Rydberg blockade on a 16-site patch of the square lattice, at detuning Δ = 2

16 atoms sit on a square grid of spacing 1 (dots are empty):
  .  .  1  2  .  .
  3  4  5  6  7  8
  .  9 10 11 12 13
  .  . 14 15  .  .
  .  . 16  .  .  .
A radius of 1.2 blockades 21 pairs: 1–2, 1–5, 2–6, 3–4, 4–5, 4–9, 5–6, 5–10, 6–7, 6–11, 7–8, 7–12, 8–13, 9–10, 10–11, 10–14, 11–12, 11–15, 12–13, 14–15, 14–16. No such pair may be doubly excited. In units of half the Rabi frequency, H = −Σ σˣᵢ − Δk on the allowed configurations, where k counts excited atoms and Δ = 2. Bound the lowest energy E₀.

Bounds, including those on Hψ/ψ, ⟨k⟩ and the cliques' levels, are rounded outwards (lower ones down, upper ones up) unless marked ≈. Widths come from the printed bounds.

Keeping the blockade only inside the cliques {1,5}, {2,6}, {3,4}, {7,8}, {9,10}, {11,15}, {12,13}, {14,16} enlarges the space, which can only lower the energy. Each clique is then a superatom whose drive grows as √size, with lowest level −(2 + √(4 + 4×2))/2 > −2.733, so E₀ ≥ −8×2.733 = −21.864.

Off-diagonal elements are ≤ 0, so E₀ ≥ min Hψ/ψ for any ψ > 0 (Barta). The N(k) configurations with k excitations leave at most F(k) atoms free to be excited. Take ψ = 1.36ᵏ. Then Hψ/ψ (last column) is lowest for an excited set that leaves the most free:
k | N | such a set | its free atoms | F | −k/1.36 − 2k − 1.36F ≥
0 | 1 | {} | {1…16} | 16 | −21.76
1 | 16 | {3} | {1,2,5…16} | 14 | −21.78
2 | 99 | {3,9} | {1,2,5,6,7,8,11…16} | 12 | −21.8
3 | 308 | {3,9,16} | {1,2,5,6,7,8,11,12,13,15} | 10 | −21.81
4 | 523 | {2,3,5,9} | {7,8,11…16} | 8 | −21.83
5 | 494 | {2,3,5,9,16} | {7,8,11,12,13,15} | 6 | −21.84
6 | 256 | {1,6,8,12,15,16} | {3,4,9,10} | 4 | −21.86
7 | 68 | {1,3,6,8,12,15,16} | {9,10} | 2 | −21.87
8 | 7 | {1,3,6,8,9,12,15,16} | {} | 0 | −21.89
So this ψ gives E₀ ≥ −21.89. From above, ψ = 2.3ᵏ weights the rows by N×5.29ᵏ, mostly k = 4 (2.0%), k = 5 (10.1%), k = 6 (27.6%), k = 7 (38.9%) and k = 8 (21.2%). The unrounded weights give ⟨k⟩ ≥ 6.6631, so E₀ ≤ −(2 + 2/2.3)⟨k⟩ ≤ −19.12.

Now let ψ be any function of k. Barta gives E₀ ≥ −21.86 if every ratio r(k) = ψ(k+1)/ψ(k) has F(k)r(k) ≤ 21.86 − 2k − k/r(k−1). Rounding each down:
  r(0) = 21.86/16 → 1.366
  r(1) = (21.86 − 2 − 1/1.366)/14 → 1.366
  r(2) = (21.86 − 4 − 2/1.366)/12 → 1.366
  r(3) = (21.86 − 6 − 3/1.366)/10 → 1.366
  r(4) = (21.86 − 8 − 4/1.366)/8 → 1.366
  r(5) = (21.86 − 10 − 5/1.366)/6 → 1.366
  r(6) = (21.86 − 12 − 6/1.366)/4 → 1.366
  r(7) = (21.86 − 14 − 7/1.366)/2 → 1.367
and finally 21.86 − 16 − 8/1.367 ≈ 0.0078 ≥ 0. This is a tridiagonal eigenproblem with squared off-diagonals (k+1)F(k) = 16, 28, 36, 40, 40, 36, 28, 16. Rayleigh's upper bound replaces F(k) by its mean (k+1)N(k+1)/N(k), giving 16, 2²×99/16 ≈ 24.8, 3²×308/99 ≈ 28.0, 4²×523/308 ≈ 27.2, 5²×494/523 ≈ 23.6, 6²×256/494 ≈ 18.7, 7²×68/256 ≈ 13.0, 8²×7/68 ≈ 6.59.

Barta's and Rayleigh's bounds, each optimized separately, with parameters counted after symmetry and widths relative to the 3.8287 that driving provably gains below −16:
  ψ(k), from the two tridiagonal eigenvalues (8 parameters): [−21.8565, −19.1510], 71%
  a factor per excited atom (16 parameters): [−21.8565, −19.7873], 54%
  × a function of k (23 parameters): [−21.5307, −19.7878], 46%
  × a factor per free atom (37 parameters, 0.4 s): [−20.2014, −19.8117], 10%
  × pair factors at distance 2 in the blockade graph (61 parameters, 0.6 s): [−20.0713, −19.8120], 6.8%
  eigenvector (all 1772 configurations): [−19.8288, −19.8287]

With 61 parameters, the ψ found by minimizing ⟨H⟩ has min Hψ/ψ ≈ −26.25, while Barta's best ψ has ⟨H⟩ ≈ −19.55.

Eigenvectors also give E₀ ≥ −18.1973 at Δ = 1.75 and −21.5152 at 2.25. By concavity in Δ, the ground state's ⟨k⟩ lies between 4(19.8287 − 18.1973) = 6.5256 and 4(21.5152 − 19.8287) = 6.746.